Bounds on the spread of a 16a′ hole in AsH₂Cl

AsH₂Cl has the mirror plane yz, with z pointing from As to Cl and the AsH₂ bisector tilted by ω from −z towards +y. It has As–H = 1.54 Å, As–Cl = 2.22 Å, ∠HAsH = 91° and ω = 82°. Ĥ is the Coulomb Hamiltonian of 12 electrons (40 more are frozen) in 9 orbitals: 16a′² 6a″² 17a′² 18a′² 7a″² 19a′² of Hartree–Fock (RHF) in cc-pVDZ, and the 3 virtual combinations closest to the STO-3G space. Its rounded integrals define a finite-basis problem, not the continuum one. Energies are in eV, with totals counted from E(RHF) = −2694.849 Eh. The Fock levels are 16a′ −22.41 (63% on As), 6a″ −14.57 (44% on H), 17a′ −14.20 (56% on Cl), 18a′ −12.88 (80% on Cl), 7a″ −12.00 (82% on Cl), 19a′ −10.56 (57% on As), 20a′ 4.57 (69% on As), 8a″ 7.89 (56% on As) and 21a′ 10.72. Percentages are uncertified weights of orbitals on sets of like atoms and, below, of vectors in excitations i → a of the RHF determinant (only the largest are listed).

ψ is the lowest of 1292 ¹A′ states (in Cs). An electron is suddenly removed from 16a′. Bound the probability F(t) that the ion is left less than t above ψ, from k Lanczos steps on the normalized hole state. Their diagonal and off-diagonal elements a_k and b_k are fixed by its first 2k energy moments (ψ comes from an untimed, verified diagonalization). Bounds are rounded outwards. Widths are taken from the printed bounds; other table entries, intermediate steps and diagnostics use unrounded values.

The 16a′ spin orbital has occupation 0.9951, and its hole spreads over 3048 ²A′ states with mean a₁ = 22.453, against Koopmans' 22.41. The variance, b₁² = 3.675², is 16% 6a″ 19a′ → 8a″, 10% 16a′² → 21a′ and 9.6% 16a′ 17a′ → 20a′. By Cantelli, F(18) ≤ 3.675²/(3.675² + 4.453²) ≈ 0.406 and F(30) ≥ 7.547²/(3.675² + 7.547²) ≈ 0.808.

With a₂ = 28.554 and b₂ = 8.500, the orthonormal polynomials at t = 24 are p₁ = 1.547/3.675 = 0.4210 and p₂ = (−4.554×0.4210 − 3.675)/8.500 = −0.6579. So a line at 24 can hold at most 1/(1 + 0.4210² + 0.6579²) ≈ 0.622. It does so when the Lanczos matrix is extended to 3×3 with the diagonal element 24 − 8.500×0.4210/(−0.6579) ≈ 29.4, which gives the rounded weights 0.3515 at 18.5, 0.6211 at 24 and 0.0274 at 37.9. By the Chebyshev–Markov–Stieltjes inequalities, its weight below t, without and with that line, encloses the true one: F(24) is in [0.351, 0.973]. No gap is needed.

The chain goes on with (a, b) = (39.2, 10.3), (42.0, 17.2), …, and 32 steps take 350 ms. The table bounds F(t), and its last row the most that any cell of a fine partition of the energy axis can hold:
t | k = 1 | k = 2 | k = 4 | k = 8 | k = 16 | k = 32
18 | [0, 0.406] | [0, 0.277] | [0, 0.163] | [0, 0.132] | [0, 0.095] | [0, 0.059]
20 | [0, 0.693] | [0, 0.666] | [0.005, 0.635] | [0.018, 0.610] | [0.079, 0.542] | [0.167, 0.438]
21 | [0, 0.866] | [0, 0.861] | [0.121, 0.725] | [0.183, 0.685] | [0.232, 0.651] | [0.303, 0.575]
22 | [0, 0.986] | [0.045, 0.932] | [0.264, 0.791] | [0.334, 0.741] | [0.370, 0.717] | [0.443, 0.687]
23 | [0.021, 1] | [0.189, 0.958] | [0.366, 0.860] | [0.426, 0.806] | [0.478, 0.766] | [0.602, 0.702]
24 | [0.150, 1] | [0.351, 0.973] | [0.442, 0.926] | [0.489, 0.881] | [0.555, 0.819] | [0.647, 0.724]
26 | [0.482, 1] | [0.582, 0.991] | [0.597, 0.987] | [0.625, 0.979] | [0.665, 0.956] | [0.684, 0.932]
30 | [0.808, 1] | [0.808, 1] | [0.887, 0.997] | [0.913, 0.994] | [0.947, 0.991] | [0.961, 0.987]
any one line | ≤ 1 | ≤ 0.91 | ≤ 0.65 | ≤ 0.60 | ≤ 0.47 | ≤ 0.31

Diagonalization (uncertified) finds the main lines 0.072 at 18.09 (45% 18a′ 19a′ → 20a′), 0.28 at 19.39 (26% 16a′ hole), 0.27 at 21.42 (25% 16a′ hole) and 0.070 at 25.99 (12% 6a″² → 20a′). The widest interval left, at t = 21, is 0.42 eV from the line at 21.42. At k = 16, the moments prove that no state of the ion holds half of the 16a′ hole, so the orbital picture fails for it.

For each hole, the same bounds on F at a window's two ends bound the weight in it:
hole | occupation | a₁ | b₁ | k | heaviest Ritz line | window | weight in it
16a′ | 0.995 | 22.45 | 3.68 | 32 | 0.292 at 19.57 | 18 to 22 | [0.385, 0.687]
6a″ | 0.988 | 14.82 | 3.87 | 32 | 0.903 at 13.70 | 12 to 16 | [0.902, 0.905]
17a′ | 0.989 | 14.47 | 3.65 | 32 | 0.896 at 13.52 | 12 to 16 | [0.895, 0.919]
18a′ | 0.996 | 13.06 | 3.69 | 32 | 0.893 at 12.00 | 10 to 14 | [0.912, 0.919]
7a″ | 0.996 | 12.21 | 3.87 | 32 | 0.925 at 11.18 | 9 to 13 | [0.924, 0.925]
19a′ | 0.989 | 10.76 | 3.88 | 32 | 0.952 at 9.93 | 8 to 12 | [0.951, 0.954]